18 particles with the Riesz repulsion 1/r⁹ in a periodic 3D cell

18 identical classical particles lie in a periodic cell of volume 18, which is a 2 : 2 : 1 box. They and their images interact by v(r) = 1/r⁹. Enclose e₀, the least value of the energy per particle e.

Bounds, including those on the frustration, are rounded outwards (lower ones down, upper ones up). Gaps come from the printed bounds.

The edges are 3.302, 3.302, 1.651, and the wave exp(2πik·x) with indices (n₁ n₂ n₃) has k² = q/10.903, where q = n₁² + n₂² + 4n₃². Take Ewald's split v = s + w with s = ∫ exp(−τr²) τ^(7/2) dτ/Γ(9/2) over τ > π, and let a hat denote the Fourier transform. Then e = b + ½ Σ s(r) + ½ Σ m ŵ(k). The first sum is over a particle's partners and images, averaged over particles, and the second over k ≠ 0, with m = |Σ exp(2πik·x)|²/324. The constant is b = [ŵ(0) − w(0)]/2 = 0.82463. Both sums are nonnegative, so e₀ ≥ 0.82.

A Bravais lattice fits if its reciprocal basis has integer indices with determinant ±18. The best found are:
basis | q | first three r (partners) | ½ Σ s | ½ Σ m ŵ | e, at most
(3 0 1) (3 0 −1) (0 3 1) | 13, 13, 13 | 1.101 (4), 1.135 (8), 1.557 (4) | 1.1628 | 0.2295 | 2.2170
(2 −3 0) (3 0 1) (3 0 −1) | 13, 13, 13 | 1.058 (4), 1.101 (2), 1.16 (2) | 1.275 | 0.233 | 2.333
(1 3 0) (3 0 −1) (3 0 1) | 10, 13, 13 | 1.009 (4), 1.101 (2), 1.16 (2) | 1.7193 | 0.2731 | 2.818
(2 −1 −1) (3 −1 1) (1 3 −1) | 9, 14, 14 | 0.992 (4), 1.101 (2), 1.231 (2) | 1.9424 | 0.2973 | 3.065
None of 304 numerical descents beats the first.

Following Delsarte and Yudin, move a function g(x) = Σ g_k cos(2πk·x)/18 from the first sum to the second. Both stay nonnegative if g lies below s summed over images and g_k ≥ −ŵ(k), and the bound rises by [g₀ − g(0)]/2. Linear programs find g, and Taylor bounds on boxes prove the inequality. Gaps are relative to the 1.39 between b and the upper bound. Unused waves have g_k = 0, so their ½ Σ m ŵ is dropped, which is listed for the best trial on the same scale. The relaxed (dual) optimum can give an unused wave an impossible m ≤ −0.002, and the first with k² < 5.5 is named.
q up to | waves | lower bound | gap | dropped | violated | seconds
2 | 8 | 0.88 | 96% | 17% | m(0 0 1) = −0.89 | 0.2
6 | 38 | 1.672 | 39% | 17% | m(2 2 0) = −0.49 | 0.4
13 | 102 | 1.969 | 18% | 2.7% | m(4 0 0) = −0.034 | 0.5
26 | 300 | 2.1581 | 4.2% | under 0.1% | m(4 3 1) = −0.23 | 1.1
38 | 494 | 2.2082 | 0.63% | under 0.1% | m(2 0 3) = −0.016 | 2.2
53 | 830 | 2.2114 | 0.40% | under 0.1% | m(3 3 3) = −0.045 | 4.7
So 2.2114 ≤ e₀ ≤ 2.2170.

Some waves of the best certificate, with m averaged over those related by symmetry (uncertified; 0 means zero within the solvers' tolerance):
indices | number | q | k | ŵ | ŵ + g_k | m, relaxed | m, trial
(1 0 0) | 4 | 1 | 0.303 | 3.27 | 9.33 | 0 | 0
(1 1 0) | 4 | 2 | 0.428 | 2.22 | 6.59 | 0 | 0
(0 0 1) | 2 | 4 | 0.606 | 1.05 | 2.99 | 0 | 0
(1 1 1) | 8 | 6 | 0.742 | 0.516 | 1.25 | 0 | 0
(2 0 1) | 8 | 8 | 0.857 | 0.258 | 0.448 | 0 | 0
(2 2 0) | 4 | 8 | 0.857 | 0.258 | 0.564 | 0 | 0
(2 1 1) | 16 | 9 | 0.909 | 0.183 | 0.258 | 0 | 0
(3 0 0) | 4 | 9 | 0.909 | 0.183 | 0.339 | 0 | 0
(3 1 0) | 8 | 10 | 0.958 | 0.131 | 0.168 | 0 | 0
(2 2 1) | 8 | 12 | 1.049 | 0.0669 | 0 | 0.17 | 0
(3 0 1) | 8 | 13 | 1.092 | 0.0481 | 0 | 0.30 | 1
(3 2 0) | 8 | 13 | 1.092 | 0.0481 | 0 | 0.10 | 0
(3 1 1) | 16 | 14 | 1.133 | 0.0346 | 0 | 0.28 | 0
(0 0 2) | 2 | 16 | 1.211 | 0.0180 | 0 | 0.71 | 1
(4 0 0) | 4 | 16 | 1.211 | 0.0180 | 0 | 0.018 | 0
(1 0 2) | 8 | 17 | 1.249 | 0.0130 | 0 | 0.026 | 0
(3 2 1) | 16 | 17 | 1.249 | 0.0130 | 0.0051 | 0 | 0
(4 1 0) | 8 | 17 | 1.249 | 0.0130 | 0 | 0.10 | 0
(1 1 2) | 8 | 18 | 1.285 | 0.00943 | 0 | 0.067 | 0
(3 3 0) | 4 | 18 | 1.285 | 0.00943 | 0 | 0.26 | 1
Over all waves, and from unrounded values, the trial's ½ Σ (ŵ + g_k) m is under 1% of the gap, and its pairs' s − g is the rest.

The infinite fcc crystal has e = 2.20839. This cell provably frustrates it, by between 0.0030 and 0.0087 per particle.